Inner projections for two anyons with statistics parameter 1/2 in a trap, with softened dipolar repulsion

Two anyons in a plane gain the phase exp(iπα), α = 1/2, on exchange, and their wavefunction vanishes at contact. They have H = ½(p₁² + p₂² + r₁² + r₂²) + V in oscillator units, with V = 8/(8 + r³) at distance r. E is the lowest level with relative angular momentum −2 + α and an unexcited centre of mass.

Bounds are rounded outwards (lower ones down, upper ones up). Gaps come from the printed numbers.

Write the state as f(r) times the free r^(3/2) exp(−r²/4). On f, H = 7/2 + K + V, and means ⟨…⟩ have the weight r⁴ exp(−r²/2). Here Krᵏ = k rᵏ − k(k + 3) rᵏ⁻², so Kr² = −10 + 2r² and Kr³ = −18r + 3r³. Its levels are 0, 2, 4, … ⟨Krᵏ⟩ = 0 and ⟨r⟩ = μ = (8/3)√(2/π) ≈ 2.127692 give ⟨r²⟩ = 5, ⟨r³⟩ = 6μ, ⟨r⁴⟩ = 35, ⟨r⁵⟩ = 48μ, ⟨r⁶⟩ = 315, ⟨r⁷⟩ = 480μ, ⟨r⁸⟩ = 3465 and ⟨r⁹⟩ = 5760μ.

Schwarz's inequality gives V ≥ |g⟩⟨g|/⟨g²/V⟩ for any g. Choosing g = (K − ε)f makes this weaker repulsion solvable: it lifts as many of K's levels above ε as the quadratic form G = ⟨fg⟩ + ⟨g²/V⟩ has negative directions. Try f = 1, with Kf = 0 and 1/V = (8 + r³)/8:
⟨(8 + r³)f²⟩ = ⟨8 + r³⟩ = 8 + 6μ.
So G ≈ 2.5958ε² − ε, negative from 0 to 0.385. Hence E − 7/2 ≥ 0.385.

At ε = 0.468, one level must be lifted:
f = 1 + 0.068r² − 0.0075r³
g = −1.148 + 0.135r + 0.104176r² − 0.01899r³
⟨fg⟩ ≈ ⟨−1.148 + 0.135r + 0.026112r² − 0.0012r³ + 0.006071468r⁴ − 0.00207264r⁵ + 0.000142425r⁶⟩ ≈ −0.699833
⟨g²/V⟩ ≈ ⟨1.317904 − 0.30996r − 0.2209631r² + 0.2364666r³ − 0.03301966r⁴ − 0.03157699r⁵ + 0.00932669r⁶ + 0.0007156674r⁷ − 0.0004945756r⁸ + 0.00004507751r⁹⟩ ≈ 0.699292.
G ≈ −0.000541 < 0, so E − 7/2 ≥ 0.468. Bazley's projection on 1, 2, 4, 8 and 16 of K's eigenfunctions gives 0.385, 0.456, 0.46860, 0.468774 and 0.46879837.

Building f from the first n of 1, r², r³, …, with Rayleigh–Ritz in the same, encloses E − 7/2. Gaps are relative to V's shift of this level, about 0.469.
n | lower | upper | gap | time
2 | 0.456 | 0.470 | 3.0% | 8 ms
3 | 0.46835 | 0.46881 | 0.098% | 10 ms
4 | 0.46861 | 0.46881 | 0.043% | 20 ms
6 | 0.468787 | 0.468799 | 0.0026% | 20 ms
8 | 0.4687964 | 0.4687987 | 0.00049% | 30 ms
12 | 0.468798594 | 0.468798621 | 5.8×10⁻⁶% | 70 ms
So 3.968798594 ≤ E ≤ 3.968798621.